# Ruling out fractional charges with products of consecutive integers: 7 electrons in 6 orbitals of CH₃CH₂···H···SH with H1 1.09 Å from C2 and 2.62 Å from S

The reacting complex CH₃CH₂···H···SH, with H1 1.09 Å from C2 and 2.62 Å from S, in a straight line. Its heavy atoms lie in the xy plane. Bond lengths in Å: S–H10 1.33. We keep 7 electrons in 6 atom-centred combinations of ROHF/def2-SVP orbitals of the doublet, and freeze the other 28. They are 1 = sp(S→H10), 2 = s(H10), 3 = s(H1), 4 = sp(C2→H1), 5 = pz(S), 6 = p(S). Only h_pp and the Coulomb integrals (pp|qq) are kept, with the mean field of the other repulsion integrals included in h.

H = Σ h_pq E_pq + ½ Σ (pq|rs) (E_pq E_rs − δ_qr E_ps), where E_pq = a†_p↑ a_q↑ + a†_p↓ a_q↓. It is defined by these rounded integrals, in units of 5 millihartree, with h_pq = h_qp and (pq|rs) = (qp|rs) = (rs|pq). Any others are zero.
h11 = −538, h22 = −451, h33 = −374, h44 = −337, h55 = −485, h66 = −497
(11|11) = 120, (11|22) = 87, (11|33) = 41, (11|44) = 30, (11|55) = 92, (11|66) = 93, (22|22) = 158, (22|33) = 36, (22|44) = 28, (22|55) = 65, (22|66) = 65, (33|33) = 163, (33|44) = 100, (33|55) = 40, (33|66) = 45, (44|44) = 159, (44|55) = 30, (44|66) = 32, (55|55) = 95, (55|66) = 85, (66|66) = 97

Proved bounds with decimals are rounded down, and the gaps between bounds come from the printed numbers. Means, estimates and other approximate numbers below are rounded one at a time, so a list of them can miss its exact total in the last digit, and one that shows as zero may just be small. The bounds and gains that are used to compare choices come from unrounded coefficients, so a proof with rounded ones can differ from them. Choices that are combined are tuned again together, so their gains do not simply add.

With no hopping, H depends only on the occupations n_p, which are 0, 1 or 2 and add up to 7:
H = Σ h_pp n_p + ½ Σ (pp|pp) n_p (n_p − 1) + Σ_{p<q} (pp|qq) n_p n_q.
Its lowest value E belongs to the best way of assigning whole electrons to the atoms' orbitals. Finding that is hard in general, and a lower bound that is to stay tight as a real molecule's bonds are pulled apart has to solve a problem of this type. The aim is to prove which assignment is best without listing them all.

## Letting the occupations be any real numbers

Eliminate n6 with the total, and complete the square in each of the others. The weights are all positive, and the constant that is left gives E ≥ −1902.95. All the squares vanish when every orbital has the same potential, as in electronegativity equalization, which happens at
n ≈ (1.27, 0.91, 0.69, 1.05, 1.40, 1.68).

## A good assignment

Rounding these so as to keep their total gives the occupations 111112, with the energy −1893. Now try moving one electron at a time.
From 111112, the best moves change the energy by 17 for 1 → 5, 14 for 5 → 1, 5 for 6 → 1 and 2 for 6 → 5. None of them lowers it, so E ≤ −1893.

## Using that they are integers

Any sum q of occupations, with signs, is an integer, so (q − k)(q − k − 1) ≥ 0 for every integer k. Products of any two of the n_p and 2 − n_p are nonnegative too. We may subtract positive multiples of these from H, so long as its quadratic part stays positive, and complete the squares again. A product can help only if it is negative where the bound is now reached. And if the proof is to be exact, the product must be zero for the best assignment.

So in each round we use the unrounded occupations to evaluate (q − k)(q − k − 1) for every short sum q, with the k that makes it lowest, and every product of two of the n_p and 2 − n_p. Each table below has up to ten of the negative ones, picked to favour those that are short, strongly negative, and zero for our assignment. Rounding their tuned multiples can make the quadratic part negative, so we try five choices of safety margin and number of decimals, and keep the first whose bound rounds up to the highest integer.

## Round 1

With sums of up to four occupations, there are 302 products to choose from.

| product | its value there | gain, if it alone is added (computed) |
| --- | --- | --- |
| (n1 − 1)(n1 − 2) | −0.20 | 0.8 |
| (n5 − 1)(n5 − 2) | −0.24 | 1.4 |
| (n6 − 1)(n6 − 2) | −0.22 | 0.9 |
| n3 (n3 − 1) | −0.21 | 4.5 |
| (n1 + n5 − 2)(n1 + n5 − 3) | −0.22 | 0.8 |
| (n2 + n3 − 1)(n2 + n3 − 2) | −0.24 | 4.1 |
| (n2 + n6 − 2)(n2 + n6 − 3) | −0.24 | 1.2 |
| (n2 − n5 + 1)(n2 − n5) | −0.25 | 1.8 |
| (n3 + n6 − 2)(n3 + n6 − 3) | −0.23 | 1.1 |
| (n4 + n5 − 2)(n4 + n5 − 3) | −0.25 | 1.6 |

Each of these is zero for 111112.

Tuning all the multiples together, and leaving out those that add little, subtract
6(n1 − 1)(n1 − 2) + 6(n5 − 1)(n5 − 2) + 24 n3 (n3 − 1) + 4(n1 + n5 − 2)(n1 + n5 − 3) + 6(n2 + n3 − 1)(n2 + n3 − 2)
Completing the squares exactly then gives E ≥ −1894.86.

## Round 2

With the best multiples the quadratic part becomes flat in some directions, so the bound is now reached on a whole line or plane, and what matters is a product's mean over a distribution there. The distribution that the products so far can't rule out has means and variances of about
(1.00, 1.00, 1.00, 0.86, 1.12, 2.02) and (0.00, 0.00, 0.00, 0.00, 0.11, 0.08).

| product | its mean there | gain, if it alone is added (computed) |
| --- | --- | --- |
| n4 (n4 − 1) | −0.12 | 1.5 |
| (n1 + n4 − 1)(n1 + n4 − 2) | −0.12 | 0.1 |
| (n1 − n4)(n1 − n4 − 1) | −0.12 | 0.6 |
| (n2 + n4 − 1)(n2 + n4 − 2) | −0.12 | 0.9 |
| (n2 − n4)(n2 − n4 − 1) | −0.12 | 0.8 |
| (n3 + n4 − 1)(n3 + n4 − 2) | −0.12 | 1.8 |
| (n3 − n4)(n3 − n4 − 1) | −0.12 | 0.5 |
| (n5 + n6 − 3)(n5 + n6 − 4) | −0.12 | 0.2 |
| (n4 − n5 − n6 + 3)(n4 − n5 − n6 + 2) | −0.20 | 0.3 |
| (n2 + n5 + n6 − n4 − 3)(n2 + n5 + n6 − n4 − 4) | −0.20 | 0.3 |

Each of these is zero for 111112.

Tuning all the multiples together, and leaving out those that add little, subtract in all
5(n1 − 1)(n1 − 2) + 4(n5 − 1)(n5 − 2) + 14 n3 (n3 − 1) + 5(n1 + n5 − 2)(n1 + n5 − 3) + 6(n2 + n3 − 1)(n2 + n3 − 2) + 26(n3 + n4 − 1)(n3 + n4 − 2)
Completing the squares exactly then gives E ≥ −1893.02.

## Result

Every assignment has an integer energy, so the bound can be rounded up. That proves that E = −1893 exactly for this Hamiltonian, and that no assignment is better than 111112. Letting the occupations be any real numbers made the first bound too low by about 50 millihartree.

# The same method for 7 electrons in 6 orbitals of CH₃CH₂···H···SH with H1 1.79 Å from C2 and 1.37 Å from S

The reacting complex CH₃CH₂···H···SH, with H1 1.79 Å from C2 and 1.37 Å from S, in a straight line. Bond lengths in Å: S–H10 1.33. We keep 7 electrons in 6 atom-centred combinations of ROHF/def2-SVP orbitals of the doublet, and freeze the other 28. They are 1 = sp(S→H10), 2 = s(H10), 3 = s(H1), 4 = sp(S→H1), 5 = p(S), 6 = sp(C2). Only h_pp and the Coulomb integrals (pp|qq) are kept, with the mean field of the other repulsion integrals included in h.

H = Σ h_pq E_pq + ½ Σ (pq|rs) (E_pq E_rs − δ_qr E_ps), where E_pq = a†_p↑ a_q↑ + a†_p↓ a_q↓. It is defined by these rounded integrals, in units of 5 millihartree, with h_pq = h_qp and (pq|rs) = (qp|rs) = (rs|pq). Any others are zero.
h11 = −572, h22 = −469, h33 = −501, h44 = −572, h55 = −520, h66 = −328
(11|11) = 120, (11|22) = 87, (11|33) = 66, (11|44) = 98, (11|55) = 92, (11|66) = 36, (22|22) = 158, (22|33) = 51, (22|44) = 66, (22|55) = 64, (22|66) = 32, (33|33) = 166, (33|44) = 87, (33|55) = 64, (33|66) = 70, (44|44) = 118, (44|55) = 91, (44|66) = 41, (55|55) = 94, (55|66) = 36, (66|66) = 123

With no hopping, H depends only on the occupations n_p, which are 0, 1 or 2 and add up to 7:
H = Σ h_pp n_p + ½ Σ (pp|pp) n_p (n_p − 1) + Σ_{p<q} (pp|qq) n_p n_q.
Its lowest value E belongs to the best way of assigning whole electrons to the atoms' orbitals.

## Letting the occupations be any real numbers

Eliminate n6 with the total, and complete the square in each of the others. The weights are all positive, and the constant that is left gives E ≥ −2064.38. All the squares vanish when every orbital has the same potential, as in electronegativity equalization, which happens at
n ≈ (1.31, 0.91, 0.85, 1.30, 1.68, 0.95).

## A good assignment

Rounding these so as to keep their total gives the occupations 111121, with the energy −2060. Now try moving one electron at a time.
From 111121, the best moves change the energy by 23 for 1 → 4, 19 for 4 → 1, 6 for 5 → 1 and 8 for 5 → 4. None of them lowers it, so E ≤ −2060.

## Round 1

With sums of up to four occupations, there are 302 products to choose from.

| product | its value there | gain, if it alone is added (computed) |
| --- | --- | --- |
| (n1 − 1)(n1 − 2) | −0.21 | 1.1 |
| (n4 − 1)(n4 − 2) | −0.21 | 1.0 |
| (n5 − 1)(n5 − 2) | −0.22 | 0.9 |
| n3 (n3 − 1) | −0.13 | 1.0 |
| (n1 + n4 − 2)(n1 + n4 − 3) | −0.24 | 1.2 |
| (n1 − n3)(n1 − n3 − 1) | −0.25 | 2.1 |
| (n2 + n5 − 2)(n2 + n5 − 3) | −0.24 | 1.3 |
| (n3 + n5 − 2)(n3 + n5 − 3) | −0.25 | 1.6 |
| (n3 − n4 + 1)(n3 − n4) | −0.25 | 1.4 |
| (n5 + n6 − 2)(n5 + n6 − 3) | −0.23 | 1.3 |

Each of these is zero for 111121.

Tuning all the multiples together, and leaving out those that add little, subtract
9(n1 − 1)(n1 − 2) + 7(n4 − 1)(n4 − 2) + 9 n3 (n3 − 1)
Completing the squares exactly then gives E ≥ −2061.04.

## Round 2

With the best multiples the quadratic part becomes flat in some directions, so the bound is now reached on a whole line or plane, and what matters is a product's mean over a distribution there. The distribution that the products so far can't rule out has means and variances of about
(1.05, 0.96, 1.00, 1.03, 2.07, 0.89) and (0.05, 0.00, 0.00, 0.03, 0.00, 0.00).

| product | its mean there | gain, if it alone is added (computed) |
| --- | --- | --- |
| (n5 − 2)(n5 − 3) | −0.06 | 0.0 |
| n6 (n6 − 1) | −0.10 | 0.8 |
| (n2 + n6 − 1)(n2 + n6 − 2) | −0.12 | 0.8 |
| (n3 + n6 − 1)(n3 + n6 − 2) | −0.10 | 0.8 |
| (n5 − n6 − 1)(n5 − n6 − 2) | −0.14 | 0.1 |
| (n1 + n4 − n6 − 1)(n1 + n4 − n6 − 2) | −0.15 | 0.5 |
| (n2 + n6 − n5 + 1)(n2 + n6 − n5) | −0.17 | 0.2 |
| (n3 + n5 − n6 − 2)(n3 + n5 − n6 − 3) | −0.14 | 0.1 |
| (n3 + n6 − n5 + 1)(n3 + n6 − n5) | −0.14 | 0.1 |
| (n1 + n4 + n5 − n6 − 3)(n1 + n4 + n5 − n6 − 4) | −0.19 | 1.0 |

Each of these is zero for 111121.

Tuning all the multiples together, and leaving out those that add little, subtract in all
8(n1 − 1)(n1 − 2) + 6(n4 − 1)(n4 − 2) + 17 n3 (n3 − 1) + 10 n6 (n6 − 1) + 7(n2 + n6 − 1)(n2 + n6 − 2)
Completing the squares exactly then gives E ≥ −2060.05.

## Result

Every assignment has an integer energy, so the bound can be rounded up. That proves that E = −2060 exactly for this Hamiltonian, and that no assignment is better than 111121. Letting the occupations be any real numbers made the first bound too low by about 22 millihartree.

# The same method for 10 electrons in 8 orbitals of trioxidane with its O3–H5 bond stretched to 1.55 Å

Trioxidane (H₂O₃, SMILES OOO, with its heavy atoms numbered from the left), with its O3–H5 bond stretched from 0.97 to 1.55 Å. Bond lengths in Å: O1–O2, O2–O3 1.39. We keep 10 electrons in 8 atom-centred combinations of RHF/6-31G orbitals, and freeze the other 16. They are 1 = sp(O2→O3), 2 = sp(O3→O2), 3 = sp(O1→O2), 4 = sp(O2→O1), 5 = sp(O3→H5), 6 = s(H5), 7 = p(O2), 8 = p(O3). Only h_pp and the Coulomb integrals (pp|qq) are kept, with the mean field of the other repulsion integrals included in h.

H = Σ h_pq E_pq + ½ Σ (pq|rs) (E_pq E_rs − δ_qr E_ps), where E_pq = a†_p↑ a_q↑ + a†_p↓ a_q↓. It is defined by these rounded integrals, in millihartree, with h_pq = h_qp and (pq|rs) = (qp|rs) = (rs|pq). Any others are zero.
h11 = −5632, h22 = −5476, h33 = −3651, h44 = −5401, h55 = −5129, h66 = −2891, h77 = −5079, h88 = −4966
(11|11) = 975, (11|22) = 497, (11|33) = 400, (11|44) = 826, (11|55) = 403, (11|66) = 235, (11|77) = 785, (11|88) = 401, (22|22) = 935, (22|33) = 264, (22|44) = 397, (22|55) = 778, (22|66) = 314, (22|77) = 396, (22|88) = 766, (33|33) = 938, (33|44) = 497, (33|55) = 239, (33|66) = 180, (33|77) = 398, (33|88) = 243, (44|44) = 974, (44|55) = 338, (44|66) = 217, (44|77) = 786, (44|88) = 341, (55|55) = 870, (55|66) = 371, (55|77) = 342, (55|88) = 740, (66|66) = 708, (66|77) = 222, (66|88) = 316, (77|77) = 823, (77|88) = 338, (88|88) = 806

With no hopping, H depends only on the occupations n_p, which are 0, 1 or 2 and add up to 10:
H = Σ h_pp n_p + ½ Σ (pp|pp) n_p (n_p − 1) + Σ_{p<q} (pp|qq) n_p n_q.
Its lowest value E belongs to the best way of assigning whole electrons to the atoms' orbitals.

## Letting the occupations be any real numbers

Eliminate n8 with the total, and complete the square in each of the others. The weights are all positive, and the constant that is left gives E ≥ −28031.7. All the squares vanish when every orbital has the same potential, as in electronegativity equalization, which happens at
n ≈ (1.48, 1.49, 1.05, 1.47, 1.61, 0.75, 1.05, 1.09).

## A good assignment

Rounding these so as to keep their total gives the occupations 12112111, with the energy −27594. Now try moving one electron at a time.
From 12112111, the best moves change the energy by −356 for 2 → 1, −336 for 2 → 4, −343 for 5 → 1 and −358 for 5 → 4. Take 5 → 4.
From 12121111, the best moves change the energy by 22 for 2 → 5, 15 for 4 → 1, 35 for 4 → 7 and 42 for 8 → 5. None of them lowers it, so E ≤ −27952.

## Round 1

With sums of up to four occupations, there are 968 products to choose from.

| product | its value there | gain, if it alone is added (computed) |
| --- | --- | --- |
| (n1 − 1)(n1 − 2) | −0.25 | 20 |
| (n2 − 1)(n2 − 2) | −0.25 | 19 |
| (n4 − 1)(n4 − 2) | −0.25 | 20 |
| (n5 − 1)(n5 − 2) | −0.24 | 12 |
| n6 (n6 − 1) | −0.19 | 20 |
| (n1 + n3 − 2)(n1 + n3 − 3) | −0.25 | 15 |
| (n1 + n7 − 2)(n1 + n7 − 3) | −0.25 | 17 |
| (n2 + n7 − 2)(n2 + n7 − 3) | −0.25 | 8 |
| (n3 + n4 − 2)(n3 + n4 − 3) | −0.25 | 21 |
| (n4 + n7 − 2)(n4 + n7 − 3) | −0.25 | 18 |

Each of these is zero for 12121111.

Tuning all the multiples together, and leaving out those that add little, subtract
48.8(n2 − 1)(n2 − 2) + 55.9(n5 − 1)(n5 − 2) + 144.9 n6 (n6 − 1) + 78.3(n3 + n4 − 2)(n3 + n4 − 3) + 52.6(n4 + n7 − 2)(n4 + n7 − 3)
Completing the squares exactly then gives E ≥ −27953.7.

## Round 2

With the best multiples the quadratic part becomes flat in some directions, so the bound is now reached on a whole line or plane, and what matters is a product's mean over a distribution there. The distribution that the products so far can't rule out has means and variances of about
(1.69, 1.50, 1.01, 1.22, 1.48, 1.00, 1.01, 1.09) and (0.18, 0.25, 0.00, 0.19, 0.25, 0.00, 0.00, 0.00).

| product | its mean there | gain, if it alone is added (computed) |
| --- | --- | --- |
| (n8 − 1)(n8 − 2) | −0.08 | 0 |
| (n1 + n2 − 3)(n1 + n2 − 4) | −0.15 | 1 |
| (n1 − n5)(n1 − n5 − 1) | −0.16 | 0 |
| (n2 − n4)(n2 − n4 − 1) | −0.20 | 1 |
| (n4 + n5 − 2)(n4 + n5 − 3) | −0.21 | 0 |
| (n1 + n2 + n8 − 4)(n1 + n2 + n8 − 5) | −0.20 | 1 |
| (n2 + n8 − n4 − 1)(n2 + n8 − n4 − 2) | −0.23 | 1 |
| (n3 + n4 + n5 − 3)(n3 + n4 + n5 − 4) | −0.20 | 0 |
| (n4 + n5 + n6 − 3)(n4 + n5 + n6 − 4) | −0.21 | 1 |
| (n4 + n5 − n8 − 1)(n4 + n5 − n8 − 2) | −0.24 | 0 |

Each of these is zero for 12121111.

Tuning all the multiples together, and leaving out those that add little, subtract in all
46(n2 − 1)(n2 − 2) + 57(n5 − 1)(n5 − 2) + 152 n6 (n6 − 1) + 77(n3 + n4 − 2)(n3 + n4 − 3) + 55(n4 + n7 − 2)(n4 + n7 − 3) + 4(n2 − n4)(n2 − n4 − 1)
Completing the squares exactly then gives E ≥ −27953.3.

## Round 3

With the best multiples the quadratic part becomes flat in some directions, so the bound is now reached on a whole line or plane, and what matters is a product's mean over a distribution there. The distribution that the products so far can't rule out has means and variances of about
(1.32, 1.69, 1.00, 1.69, 1.31, 1.00, 0.94, 1.05) and (0.22, 0.21, 0.00, 0.24, 0.21, 0.00, 0.00, 0.00).

| product | its mean there | gain, if it alone is added (computed) |
| --- | --- | --- |
| (n8 − 1)(n8 − 2) | −0.05 | 0 |
| n7 (n7 − 1) | −0.06 | 0 |
| (n3 + n7 − 1)(n3 + n7 − 2) | −0.06 | 0 |
| (n3 − n7)(n3 − n7 − 1) | −0.06 | 0 |
| (n6 + n7 − 1)(n6 + n7 − 2) | −0.06 | 0 |
| (n7 − n8 + 1)(n7 − n8) | −0.10 | 0 |
| (n3 + n7 − n8)(n3 + n7 − n8 − 1) | −0.10 | 0 |
| (n3 + n8 − n7 − 1)(n3 + n8 − n7 − 2) | −0.10 | 0 |
| (n6 + n7 − n8)(n6 + n7 − n8 − 1) | −0.10 | 0 |
| (n6 + n8 − n7 − 1)(n6 + n8 − n7 − 2) | −0.10 | 0 |

Each of these is zero for 12121111.

Tuning all the multiples together, and leaving out those that add little, subtract in all
45.8(n2 − 1)(n2 − 2) + 57.4(n5 − 1)(n5 − 2) + 152.2 n6 (n6 − 1) + 77.5(n3 + n4 − 2)(n3 + n4 − 3) + 54.9(n4 + n7 − 2)(n4 + n7 − 3) + 3.9(n2 − n4)(n2 − n4 − 1) + 4.2(n3 + n7 − n8)(n3 + n7 − n8 − 1)
Completing the squares exactly then gives E ≥ −27952.9.

## Result

Every assignment has an integer energy, so the bound can be rounded up. That proves that E = −27952 exactly for this Hamiltonian, and that no assignment is better than 12121111. Letting the occupations be any real numbers made the first bound too low by about 80 millihartree.